A four-state model of the dipole moment μ_z of BeCl⁺, bounded by hand

BeCl⁺ has a bond of 1.73 Å, with z pointing from Be to Cl. Take the Coulomb Hamiltonian Ĥ of 8 electrons (12 more are frozen) in 8 orbitals: 5σ² 6σ² 2π⁴ of Hartree–Fock (RHF) in cc-pVTZ, and the 4 virtual combinations closest to the ANO-RCC-MB space. A is the dipole moment μ_z, Σqz over all charges q, about the centre of nuclear charge (in D).

Keep only the RHF determinant Φ and the normalized parts 2π² → 3π² of ĤΦ, 2π → 3π of AΦ and 6σ 2π → 3π 8σ of ĤΦ. In that order, rounding defines a finite model. With rows separated by semicolons, the energy above Φ's, in 0.01 Eh, is
H = [0, 8, 0, 8; 8, 99, 20, 8; 0, 20, 41, 8; 8, 8, 8, 115],
and A = −8.773 + 0.1B, with
B = [0, 0, 44, 0; 0, 141, 53, 0; 44, 53, 71, 30; 0, 0, 30, 111].
Enclose ⟨B⟩ in the lowest eigenvector ψ of H, whose eigenvalue is E₀. Bounds are rounded outwards.

The bounds on s² and 2sΔ, and the second proof's energy U, are rounded up before they are used. Widths and the percentage come from the printed numbers.

Without its first row and column, H has Gershgorin discs that start at 99 − 20 − 8 = 71, 41 − 20 − 8 = 13 and 115 − 8 − 8 = 99. By interlacing, its second eigenvalue is at least β = 13. The discs of B give −56 ≤ B ≤ 198. A trial vector with mean energy U and variance σ² is within an angle of ψ whose sine s obeys s² ≤ σ²/(σ² + (β − U)²). If B has mean b and variance Δ² in it, splitting ψ along and across it gives b − 2sΔ − s²(b + 56) ≤ ⟨B⟩ ≤ b + 2sΔ + s²(198 − b).

Φ itself has U = b = 0, σ² = 8² + 8² = 128 and Δ² = 44² = 1936. So s² ≤ 128/(128 + 13²) ≈ 0.431, 2sΔ ≤ 57.8, and ⟨B⟩ lies in [−82, 144].

First-order perturbation theory gives (1, −8/99, 0/41, −8/115), and 20 times that rounds to v = (20, −2, 0, −1). Then v·v = 405, Hv = (−24, −46, −48, 29) and Bv = (0, −282, 744, −111), so U = −417/405 ≈ −1.0296, σ² = 5837/405 − U² ≈ 13.352, b = 675/405 ≈ 1.667 and Δ² = 645381/405 − b² ≈ 1591. So s² ≤ 13.352/(13.352 + 14.03²) ≈ 0.0636, 2sΔ ≤ 20.2, and ⟨B⟩ lies in [−23, 35].

Correcting each entry but the first by its residual over H_ii − U gives (20, −2 + 48.1/100, 48/42, −1 − 28/116), and 5 times that rounds to v = (100, −8, 6, −6). Then v·v = 10136, Hv = (−112, 80, 38, 94) and Bv = (264, −810, 4222, −486), so U = −12176/10136 ≈ −1.20126, σ² = 29224/10136 − U² ≈ 1.4402, b = 61128/10136 ≈ 6.031 and Δ² = 18787276/10136 − b² ≈ 1817. So s² ≤ 1.4402/(1.4402 + 14.201²) ≈ 0.00710, 2sΔ ≤ 7.19, and ⟨B⟩ lies in [−2, 15].

A second proof needs no gap. If H + λB − L is positive, its mean in ψ gives λ⟨B⟩ ≥ L − E₀ ≥ L − U, with U = −1.201 from the last v. Each L is just under the lowest eigenvalue of H + λB, found numerically, at the best of 12 round λ of each sign. For λ = 0.02 and L = −1.122 that matrix is [1.122, 8, 0.88, 8; 8, 102.942, 21.06, 8; 0.88, 21.06, 43.542, 8.6; 8, 8, 8.6, 118.342]. Eliminating from the last row up, exactly but shown rounded, leaves [0.5812, 7.4592, 0.2986; 7.4592, 102.4012, 20.4786; 0.2986, 20.4786, 42.917], then [0.5791, 7.3167; 7.3167, 92.6294], and finally 0.5791 − 7.3167²/92.6294 ≈ 0.001. All pivots are positive, so ⟨B⟩ ≥ (−1.122 + 1.201)/0.02 = 3.95.

For λ = −0.02 and L = −1.346 that matrix is [1.346, 8, −0.88, 8; 8, 97.526, 18.94, 8; −0.88, 18.94, 40.926, 7.4; 8, 8, 7.4, 114.126]. Eliminating from the last row up, exactly but shown rounded, leaves [0.7852, 7.4392, −1.3987; 7.4392, 96.9652, 18.4213; −1.3987, 18.4213, 40.4462], then [0.7368, 8.0763; 8.0763, 88.5752], and finally 0.7368 − 8.0763²/88.5752 ≈ 0.0005. All pivots are positive, so ⟨B⟩ ≤ (−1.346 + 1.201)/(−0.02) = 7.25.

The second proof's interval is 5.2 times narrower than the first proof's best. Together they put ⟨B⟩ in [3.95, 7.25], and this model's ⟨A⟩ in [−8.378, −8.048] D. Diagonalization (uncertified) gives E₀ = −1.214, a second eigenvalue of 34.6 against β = 13, and ⟨B⟩ = 5.600, of whose size the width is 59%. With all ¹A₁ states of these orbitals, ⟨A⟩ would be −8.01; the bounds cover neither the truncation nor the rounding.